Relaxation rate of a birth–death process with pairwise autocatalysis

A count n = 0, 1, 2, … rises by one at rate b(n) = 6 + n + 0.2n(n − 1) (inflow + division + pairwise autocatalysis) and falls by one at rate d(n) = 0.2n(n − 1)(n − 2) + 4 min(n, 4) (three-body loss + service). Bound the generator's gap Δ, with no cut-off on n.

Bounds are rounded outwards (lower ones down, upper ones up), and the constant B in Hardy's inequality is rounded up. Percentages come from the printed bounds.

For any observable f, the differences f(n+1) − f(n) decay under a tridiagonal matrix whose row n is −d(n), a(n) = b(n) + d(n+1), −b(n+1). Constants drop out, so its lowest level is Δ. A positive trial vector with successive ratios v(n) gives Chen's Barta-type bound Δ ≥ inf κ(n), κ = a(n) − d(n)/v(n−1) − b(n+1)v(n).
With v = 1, κ = 0.6n² − n − 1 for n ≥ 4, and runs 3, 2.6, 3.4, 5.4, 4.6, 9, …. Its least value is at n = 1, so Δ ≥ 13/5.

From π(n+1)/π(n) = b(n)/d(n+1), the equilibrium π runs 0.187, 0.281, 0.246, 0.157, 0.077, 0.034, 0.013, 0.0040, …, with median 2. Hardy's inequality gives Δ ≥ 1/(4B), where B is the largest product of a tail's probability and the resistance Σ1/(πb) between it and the median. From the unrounded π, the largest on each side are 0.187 × 1.40 for n ≤ 0 and 0.129 × 1.11 for n ≥ 4. So Δ ≥ 1/(4 × 0.262) ≥ 0.954.

To force κ ≥ x, take p(n) = b(n+1)v(n) from the pivots p(n) = a(n) − x − b(n)d(n)/p(n−1):
n | b | d | a | p at x = 3.77, rounded down | at 3.78, up
0 | 6 | 0 | 10 | 6.23 | 6.22
1 | 7 | 4 | 15 | 6.735 | 6.719
2 | 8.4 | 8 | 21.6 | 7.852 | 7.819
3 | 10.2 | 13.2 | 31 | 10.08 | 10.01
4 | 12.4 | 20.8 | 40.4 | 11.04 | 10.86
5 | 15 | 28 | 55 | 13.18 | 12.55
6 | 18 | 40 | 76 | 17.6 | 14.85
7 | 21.4 | 58 | 104.6 | 30.3 | 17.24
8 | 25.2 | 83.2 | 142 | – | 16.61
9 | 29.4 | 116.8 | 189.4 | – | −21.11
As p(7) ≥ b(8), continue with v = 1. Then κ(8 + j) − 3.77 ≥ 0.6j² + 8.6j + 25.63 ≥ 0, so Δ ≥ 3.77. The pivot −21.11 shows that a finite block has a level at or below 3.78, so Δ ≤ 3.78.

The same two tests, with x optimized:
pivots kept | tail v | Δ ≥ | Δ ≤ | width over the best upper bound | seconds
2 | 1 | 2.74 | 6.65 | 103% | 0.04
3 | 1 | 2.99 | 5.15 | 57% | 0.04
5 | 1 | 3.54 | 4.06 | 14% | 0.05
6 | 1 | 3.696 | 3.875 | 4.7% | 0.04
8 | 1 | 3.7741 | 3.7845 | 0.28% | 0.04
9 | 1 | 3.77739 | 3.7793 | 0.051% | 0.04
11 | 1 | 3.77800 | 3.77805 | 0.0013% | 0.04

So 3.77800 ≤ Δ ≤ 3.77805, a width of 0.0013% of the upper bound. Hardy reaches 25% of that bound, and v = 1 reaches 69%. The test function n has ⟨b⟩/Var n ≈ 8.567/2.127, about 1.07 times that bound (uncertified).